The magnetization curve of the spin-(1, ½, ½, 1) Heisenberg chain of corner-sharing pentagons

Each cell n ∈ ℤ has spins aₙ, bₙ, cₙ and dₙ of lengths 1, ½, ½ and 1 (ħ = 1), and

H = H₀ − h Sᶻ_total, with H₀ = Σₙ [aₙ·bₙ + bₙ·dₙ + dₙ·aₙ₊₁ + 0.5 (aₙ·cₙ + cₙ·aₙ₊₁)].

Bound M, the ground state's Sᶻ per cell, for h ≥ 0.

Bounds on energies, M and h are rounded outwards (lower ones down, upper ones up). Widths come from the printed bounds.

Let e(h) be the ground-state energy per cell. At h = 1.8, the translates of

K = 0.5 a₁·b₁ + 0.5 a₂·b₂ + b₁·d₁ + d₁·a₂ + 0.5 a₁·c₁ + 0.5 c₁·a₂ − 0.5 aᶻ₁ − 1.3 aᶻ₂ − 1.5 bᶻ₁ − 0.3 bᶻ₂ − 1.8 cᶻ₁ − 1.8 dᶻ₁

add up to H. The lowest sectors of K begin at −4.576 for total Sᶻ = ½ (48 states), −4.695 for 3/2 (35), −4.621 for 5/2 (18) and −4.155 for 7/2 (6). So e(1.8) ≥ −4.695.

Below, L ≤ e comes in the same way from clusters of up to nine spins, with optimized weights. These are separate certificates, which are not printed, and L(1.8) = −4.61 improves on the bound from K. A matrix-product state with ⟨H₀⟩ ≤ ε and magnetization m (both rounded safely) gives e ≤ U = ε − hm, rounded up. Reversing all spins shows that M ≥ 0 for h > 0. A ground state at h is a trial state at h′, so (h′ − h)M ≤ U(h) − L(h′), and the best h′ on each side gives the last column. A cluster certificate proves M = 3 for h > 3.459.

h | ε | m | U | L | proved M
0 | −3.1697 | 0 | −3.1697 | −3.258 | within ±0.60
0.3 | −3.1417 | 0.5 | −3.2917 | −3.364 | 0.11 to 0.74
0.6 | −3.0863 | 0.6238 | −3.4605 | −3.525 | 0.33 to 0.87
0.9 | −2.9694 | 0.7775 | −3.6691 | −3.733 | 0.50 to 1.01
1.2 | −2.744 | 1 | −3.944 | −3.98 | 0.70 to 1.10
1.5 | −2.744 | 1 | −4.244 | −4.273 | 0.88 to 1.22
1.8 | −2.3409 | 1.2321 | −4.5586 | −4.61 | 0.96 to 1.57
2.1 | −1.6536 | 1.5858 | −4.9837 | −5.028 | 1.24 to 1.87
2.4 | −0.9552 | 1.8957 | −5.5048 | −5.542 | 1.58 to 2.07
2.7 | −0.7021 | 2 | −6.1021 | −6.124 | 1.86 to 2.20
3 | 0.014 | 2.2485 | −6.7315 | −6.76 | 2.02 to 2.46
3.3 | 0.9682 | 2.5505 | −7.4484 | −7.467 | 2.29 to 2.84
3.6 | 2.5 | 3 | −8.3 | −8.3 | 3

The trial states stay at m ≈ 1 (1/3 of saturation) from h = 1.2 to 1.5, but with U − L up to 0.036 there, M is held only loosely. The trial state at h = 1.2 has, averaged over n, ⟨aᶻₙ⟩ = −0.225, ⟨bᶻₙ⟩ = 0.193, ⟨cᶻₙ⟩ = 0.468, ⟨dᶻₙ⟩ = 0.564, ⟨aₙ·bₙ⟩ = −0.816, ⟨bₙ·dₙ⟩ = −0.187, ⟨dₙ·aₙ₊₁⟩ = −1.486, ⟨aₙ·cₙ⟩ = −0.255 and ⟨cₙ·aₙ₊₁⟩ = −0.254.

At h = 1.5, the rows 1.2 and 1.8 give (−3.98 + 4.244)/0.3 ≤ M ≤ (−4.244 + 4.61)/0.3. That interval depends on the cluster (a run of sites in the order a₁, b₁, c₁, d₁, a₂, …) as follows. The row a₁…b₂ beats the −4.695 of K on the same cluster, because K has simple weights in place of the optimal ones.

best of up to three clusters of each length, by the sum of both L | L(1.2) | L(1.8) | M(1.5) | width, as a part of saturation | time
a₁…a₂ | −4.13901 | −4.74 | 0.34 to 1.66 | 44% | 0.07 s
a₁…b₂ | −4.046 | −4.652 | 0.66 to 1.36 | 23% | 0.2 s
a₁…c₂ | −4.037 | −4.651 | 0.69 to 1.36 | 22% | 0.3 s
c₁…b₃ | −4.009 | −4.611 | 0.78 to 1.23 | 15% | 0.6 s
first table (up to 9 spins) | −3.98 | −4.61 | 0.88 to 1.22 | 11% | 3 s

The rounded table can't prove an exactly flat plateau, but it limits how wide one can be. A state of magnetization M has ⟨H₀⟩ ≥ L + hM for every row of the first table. To be a ground state it must lie at or below every trial energy, which is possible only between the fields listed here for chosen values of M.

M | ⟨H₀⟩ ≥ | lowest h | highest h
0 | −3.258 | 0 | (−3.1417 + 3.258)/0.5 ≤ 0.24
1 | −2.773 | (−2.773 + 2.9694)/(1 − 0.7775) ≥ 0.88 | (−2.3409 + 2.773)/(1.2321 − 1) ≤ 1.87
2 | −0.724 | (−0.724 + 1.6536)/(2 − 1.5858) ≥ 2.24 | (0.014 + 0.724)/(2.2485 − 2) ≤ 2.97